Temple and Lehmann bounds for the soft-core Coulomb potential in the d wave

In the continuum in three dimensions, H = −½∇² + V(r) in atomic units, with V(r) = −1/√(r² + 25). Bound the lowest level E with ℓ = 2, using N-term polynomials in r times r³ e^(−0.25r) or in r² times r³ e^(−0.009r²) as reduced radial functions. Errors are relative to the binding energy.

Bounds are rounded outwards (lower ones down, upper ones up), and Temple's parameter ρ is rounded down. Errors and the gap come from the printed numbers.

Temple's bound, E ≥ ⟨H⟩ − σ²/(ρ − ⟨H⟩) with σ² = ⟨H²⟩ − ⟨H⟩², follows from (H − E)(H − ρ) ≥ 0. It needs a ρ above ⟨H⟩ and no higher than the rest of this sector's spectrum. Interval arithmetic shows V ≥ −0.00381 − 0.895/r. That Coulomb potential, a constant plus ½[−b/r] with b = 1.79, adds ½[−b²/(2n + 6)²] to that constant for n nodes. It therefore has its second level at −0.00381 + ½[−(1.79/8)²] ≈ −0.02884, so take ρ = −0.0289. For reference, node counting gives −0.0432575461 < E < −0.0432575460. The tables give the N-term Ritz upper bound, that state's variance and Temple bound, and Lehmann's lower bound. Brackets give errors from the middle of the node count's interval.

For u = r³ e^(−0.25r), Hu/u = 0.75/r − 0.03125 − 1/√(25 + r²). ⟨1/r⟩ = 1/12 ≈ 0.0833333 and ⟨1/√(25 + r²)⟩ ≈ 0.0742088, so ⟨H⟩ ≈ −0.0429588. The square is 0.5625/r² − 0.046875/r + 0.0009765625 − 1.5/(r√(25 + r²)) + 0.0625/√(25 + r²) + 1/(25 + r²), so ⟨H²⟩ ≈ 0.004687500 − 0.003906250 + 0.000976563 − 0.010613133 + 0.004638050 + 0.006112244 ≈ 0.001894974 and σ² ≈ 0.00004952. Temple subtracts 0.00004952/0.01406 ≈ 0.003522.
With u normalized and ru added, the matrices of 1, H and H² are S ≈ [[1, 14], [14, 224]], H ≈ [[−0.0429588, −0.605808], [−0.605808, −9.12372]] and G ≈ [[0.00189497, 0.0259682], [0.0259682, 0.382313]]. From the unrounded entries, Ritz's equation is λ² + 0.0637093λ + 0.000890731 ≈ 0. Lehmann's bound, the best Temple bound in the span, is the root below ρ of det(G − ρH − λ(H − ρS)), here λ² + 0.00152303λ − 0.00184312 ≈ 0.
N | Ritz | its σ² | its Temple bound | Lehmann
1 | −0.04295 (0.71%) | 0.0000495 | −0.0465 (7.5%) | −0.0465 (7.5%)
2 | −0.04298 (0.64%) | 0.0000377 | −0.0457 (5.6%) | −0.04370 (1.0%)
3 | −0.043204 (0.12%) | 8.10×10⁻⁶ | −0.04378 (1.2%) | −0.04345 (0.44%)
4 | −0.0432515 (0.014%) | 8.66×10⁻⁷ | −0.043312 (0.13%) | −0.043280 (0.052%)
6 | −0.043257475 (0.00016%) | 7.33×10⁻⁸ | −0.0432626 (0.012%) | −0.0432612 (0.0084%)
8 | −0.043257494 (0.00012%) | 5.32×10⁻⁸ | −0.0432612 (0.0084%) | −0.0432593 (0.0041%)
At N = 8 (1.2 s), the Ritz state's innermost 1% of probability carries 94% of σ², and its outermost 1% carries under 1%. The node count's ρ = −0.0261 would take Lehmann's bound to −0.0432589 (0.0031%).

For u = r³ e^(−0.009r²), Hu/u = 0.063 − 0.000162r² − 1/√(25 + r²). ⟨r²⟩ = 1750/9 ≈ 194.4444 and ⟨1/√(25 + r²)⟩ ≈ 0.07348961, so ⟨H⟩ ≈ −0.0419896. The square is 0.003969 − 0.000020412r² + 0.000000026244r⁴ − 0.126/√(25 + r²) + 0.000324r²/√(25 + r²) + 1/(25 + r²), so ⟨H²⟩ ≈ 0.00396900 − 0.00396900 + 0.00127575 − 0.00925969 + 0.00407602 + 0.00574141 ≈ 0.00183349 and σ² ≈ 0.00007036. Temple subtracts 0.00007036/0.01309 ≈ 0.005375.
Adding r²u gives S ≈ [[1, 194.444], [194.444, 48611.1]], H ≈ [[−0.0419896, −8.2053], [−8.2053, −1793.22]] and G ≈ [[0.00183349, 0.358823], [0.358823, 75.6146]]. From the unrounded entries, Ritz's equation is λ² + 0.0595630λ + 0.000737748 ≈ 0. Lehmann's is λ² + 0.0481262λ + 0.0000364425 ≈ 0.
N | Ritz | its σ² | its Temple bound | Lehmann
1 | −0.0419 (3.1%) | 0.0000704 | −0.0474 (9.6%) | −0.0474 (9.6%)
2 | −0.0419 (3.1%) | 0.00007021 | −0.0474 (9.6%) | −0.0474 (9.6%)
3 | −0.04308 (0.41%) | 0.0000205 | −0.0446 (3.1%) | −0.0444 (2.6%)
4 | −0.04309 (0.39%) | 0.0000191 | −0.0445 (2.9%) | −0.04425 (2.3%)
6 | −0.043225 (0.075%) | 6.06×10⁻⁶ | −0.04365 (0.91%) | −0.04360 (0.79%)
8 | −0.0432495 (0.019%) | 2.17×10⁻⁶ | −0.04341 (0.35%) | −0.04339 (0.31%)
At N = 8 (1.1 s), the Ritz state's innermost 1% of probability carries 47% of σ², and its outermost 1% carries 7%.

With ρ = −0.0289, the tables give at best −0.0432593 ≤ E ≤ −0.043257494, a gap of 0.0042%.